Where Temple's bound loses for ¹Σ⁺, ³Σ⁺ and ³Π in He₂H³⁺ (line, R = 1.25 bohr)

Two electrons move in the continuum around fixed nuclei: He(1), He(2) and H lie on a line in that order, with spacing R, where R = 1.25. In atomic units Ĥ = h₁ + h₂ + 1/r₁₂, with h = −∇²/2 − 2/r_He(1) − 2/r_He(2) − 1/r_H. Energies omit the nuclear repulsion, 2/1.25 + 4/1.25 + 2/2.5 = 5.6. The point group is C∞v, of whose rotations about the z axis only multiples of 45° are used to sort the states. In each of the sectors ¹Σ⁺ (totally symmetric), ³Σ⁺ and ³Π (transforming like x), the levels are E₀ ≤ E₁ ≤ …, with each multiplet counted once. How is a trial function's residual spread over kinetic energy, and what does weighting it gain?

Bounds are rounded outwards (lower ones and ρ down, upper ones up), and gaps and percentages come from the printed numbers. Gaps, w and w·m are rounded up, and shares of ‖r‖² down.

Certified lower bounds on the levels of h include −4.583 (1σ), −3.422 (2σ), −2.141 (3σ), −2.117 (1π), −1.613 (4σ), −1.379 (2π) and −1.081 (3π). Their sums bound the levels of Ĥ, as the repulsion is positive. Bazley's projection, 1/r₁₂ ≥ (Q r₁₂ Q)⁻¹ with Q spanned by the pairs of 37 orbitals, restores part of it:

sector | some low configurations without repulsion | Bazley's E₀ ≥ | Bazley's E₁ ≥
¹Σ⁺ | (1σ)² −9.166, 1σ 2σ −8.005, (2σ)² −6.844 | −8.142 | −6.941
³Σ⁺ | 1σ 2σ −8.005, 1σ 3σ −6.724, 1σ 4σ −6.196 | −7.337 | −6.177
³Π | 1σ 1π −6.700, 1σ 2π −5.962, 1σ 3π −5.664 | −6.095 | −5.513

For a normalized ψ of K symmetrized correlated Gaussians, λ = ⟨Ĥ⟩ is an upper bound and r = (Ĥ − λ)ψ is the residual. If λ < ρ ≤ E₁, then (Ĥ − E₀)(Ĥ − ρ) ≥ 0, which gives Temple's E₀ ≥ λ − ‖r‖²/(ρ − λ). Even with half its kinetic energy, h is certified to stay above −6.8. So with T the electrons' kinetic energy and any s > 0, Ĥ + c ≥ (T + s)/2 for c = 13.6 + s/2. Dividing the product by Ĥ + c discounts the residual's short wavelengths, and gives the weighted bound E₀ ≥ λ − μ(ρ + c)/(ρ − λ) for a certified μ ≥ 2⟨r|(T + s)⁻¹|r⟩. Both norms are rounded up far enough to cover the rounding of λ.

Both norms come from m(t) = ⟨r|exp(−tT)|r⟩, in which kinetic energies above about 1/t are damped: ‖r‖² = m(0), and μ must be at least 2∫exp(−st)m(t)dt over t > 0. That integrand is convex, so trapezoids overestimate it, and any μ ≥ Σ w·m will do. The weight w is exp(−st) times the lengths of the intervals beside t, with 2/s for the unbounded one. Each sector's first table has m for several bases, and that sum for the largest, all rounded up. Its second compares some smaller bases' gaps with their error, estimated by the height δ of their λ above the best one.

¹Σ⁺ has ρ = −6.941, s = 2 and c = 14.6:

t | m, K = 16 | m, K = 64 | m, K = 256 | w | w·m
0 | 4.10 | 0.856 | 0.138 | 5.00×10⁻⁶ | 6.90×10⁻⁷
5×10⁻⁶ | not computed | not computed | 0.00853 | 2.00×10⁻⁵ | 1.71×10⁻⁷
2×10⁻⁵ | not computed | not computed | 0.00272 | 9.50×10⁻⁵ | 2.59×10⁻⁷
0.0001 | not computed | 0.107 | 0.000814 | 0.000480 | 3.91×10⁻⁷
0.0005 | 1.43 | 0.0356 | 0.000256 | 0.00190 | 4.87×10⁻⁷
0.002 | 0.563 | 0.0120 | 8.86×10⁻⁵ | 0.00947 | 8.40×10⁻⁷
0.01 | 0.164 | 0.00333 | 2.29×10⁻⁵ | 0.0471 | 1.08×10⁻⁶
0.05 | 0.0341 | 0.000628 | 3.84×10⁻⁶ | 0.172 | 6.61×10⁻⁷
0.2 | 0.00522 | 7.35×10⁻⁵ | 4.86×10⁻⁷ | 0.637 | 3.10×10⁻⁷
1 | 0.000320 | 4.22×10⁻⁶ | 2.74×10⁻⁸ | 0.244 | 6.69×10⁻⁹

The sum is at most 4.90×10⁻⁶. With μ = 4.90×10⁻⁶ and λ = −8.0861618 the gap is 4.90×10⁻⁶·7.659/1.1451618 ≤ 0.0000328, against Temple's 0.138/1.1451618 ≤ 0.121. So E₀ ∈ [−8.0861946, −8.0861618].

K | λ | δ | ‖r‖² | μ | Temple gap/δ | weighted gap/δ
4 | −7.956 | 0.130 | 8.60 | 0.249 | 65 | 14
8 | −8.043 | 0.0432 | 5.90 | 0.0951 | 124 | 15
16 | −8.074 | 0.0122 | 4.10 | 0.0272 | 297 | 15
32 | −8.0843 | 0.00186 | 1.99 | 0.00481 | 936 | 17
64 | −8.08594 | 0.000222 | 0.856 | 0.000632 | 3368 | 19

³Σ⁺ has ρ = −6.177, s = 2 and c = 14.6:

t | m, K = 16 | m, K = 64 | m, K = 256 | w | w·m
0 | 3.96 | 0.875 | 0.114 | 5.00×10⁻⁶ | 5.70×10⁻⁷
5×10⁻⁶ | not computed | not computed | 0.00596 | 2.00×10⁻⁵ | 1.20×10⁻⁷
2×10⁻⁵ | not computed | 0.263 | 0.00213 | 9.50×10⁻⁵ | 2.03×10⁻⁷
0.0001 | not computed | 0.0826 | 0.000717 | 0.000480 | 3.45×10⁻⁷
0.0005 | 1.20 | 0.0265 | 0.000256 | 0.00190 | 4.87×10⁻⁷
0.002 | 0.451 | 0.0102 | 0.000101 | 0.00947 | 9.57×10⁻⁷
0.01 | 0.138 | 0.00269 | 2.82×10⁻⁵ | 0.0471 | 1.33×10⁻⁶
0.05 | 0.0320 | 0.000468 | 4.51×10⁻⁶ | 0.172 | 7.76×10⁻⁷
0.2 | 0.00509 | 5.89×10⁻⁵ | 5.23×10⁻⁷ | 0.637 | 3.34×10⁻⁷
1 | 0.000352 | 3.97×10⁻⁶ | 2.87×10⁻⁸ | 0.244 | 7.01×10⁻⁹

The sum is at most 5.13×10⁻⁶. With μ = 5.13×10⁻⁶ and λ = −7.3202454 the gap is 5.13×10⁻⁶·8.423/1.1432454 ≤ 0.0000378, against Temple's 0.114/1.1432454 ≤ 0.0998. So E₀ ∈ [−7.3202832, −7.3202454].

K | λ | δ | ‖r‖² | μ | Temple gap/δ | weighted gap/δ
4 | −7.189 | 0.131 | 9.70 | 0.251 | 73 | 16
8 | −7.272 | 0.0482 | 6.39 | 0.0957 | 121 | 15
16 | −7.309 | 0.0112 | 3.96 | 0.0239 | 312 | 16
32 | −7.3183 | 0.00195 | 2.22 | 0.00448 | 998 | 17
64 | −7.32006 | 0.000185 | 0.875 | 0.000476 | 4138 | 19

³Π has ρ = −5.513, s = 5 and c = 16.1 (its Gaussians also reach ³Φ, which Bazley's bound puts above −5.173):

t | m, K = 16 | m, K = 64 | m, K = 256 | w | w·m
0 | 2.03 | 0.400 | 0.142 | 2.00×10⁻⁵ | 2.84×10⁻⁶
2×10⁻⁵ | not computed | not computed | 0.00606 | 0.000100 | 6.06×10⁻⁷
0.0001 | not computed | 0.0463 | 0.00230 | 0.000480 | 1.11×10⁻⁶
0.0005 | 0.636 | 0.0217 | 0.00101 | 0.00190 | 1.92×10⁻⁶
0.002 | 0.227 | 0.00973 | 0.000480 | 0.00941 | 4.52×10⁻⁶
0.01 | 0.0776 | 0.00336 | 0.000157 | 0.0457 | 7.18×10⁻⁶
0.05 | 0.0199 | 0.000710 | 3.21×10⁻⁵ | 0.148 | 4.76×10⁻⁶
0.2 | 0.00307 | 0.000102 | 4.53×10⁻⁶ | 0.203 | 9.20×10⁻⁷

The sum is at most 2.39×10⁻⁵. With μ = 2.39×10⁻⁵ and λ = −6.081262 the gap is 2.39×10⁻⁵·10.587/0.568262 ≤ 0.000446, against Temple's 0.142/0.568262 ≤ 0.250. So E₀ ∈ [−6.081708, −6.081262].

K | λ | δ | ‖r‖² | μ | Temple gap/δ | weighted gap/δ
1 | −5.620 | 0.461 | 4.79 | 0.434 | 97 | 93
2 | −5.820 | 0.261 | 4.97 | 0.232 | 62 | 31
4 | −5.995 | 0.0863 | 4.65 | 0.114 | 112 | 29
8 | −6.053 | 0.0283 | 3.04 | 0.0362 | 199 | 25
32 | −6.0800 | 0.00126 | 1.01 | 0.00233 | 1414 | 35

At most 2.72 m(t) of ‖r‖² can lie at kinetic energies T < 1/t, so the rest lies higher. That share is shown for the largest basis, using a lower bound on its ‖r‖². The table also gives the factors by which the error and the two norms fall as K grows, and the enclosure's width relative to the ionization energy (the ion's ground energy, from a separate trial function, less this level's upper bound: −4.581 + 8.086 = 3.505 for ¹Σ⁺, −4.581 + 7.320 = 2.739 for ³Σ⁺, −4.581 + 6.081 = 1.500 for ³Π).

sector | share of ‖r‖² | K | δ falls by | μ by | ‖r‖² by | width | seconds for the largest basis
¹Σ⁺ | 1 − 2.72·0.00853/0.137 ≥ 83% at T > 200000 | 16 → 64 | 55 | 43 | 4.8 | 0.00094% | 25
³Σ⁺ | 1 − 2.72·0.00596/0.113 ≥ 85% at T > 200000 | 16 → 64 | 61 | 50 | 4.5 | 0.0014% | 26
³Π | 1 − 2.72·0.00606/0.141 ≥ 88% at T > 50000 | 4 → 32 | 68 | 49 | 4.6 | 0.030% | 40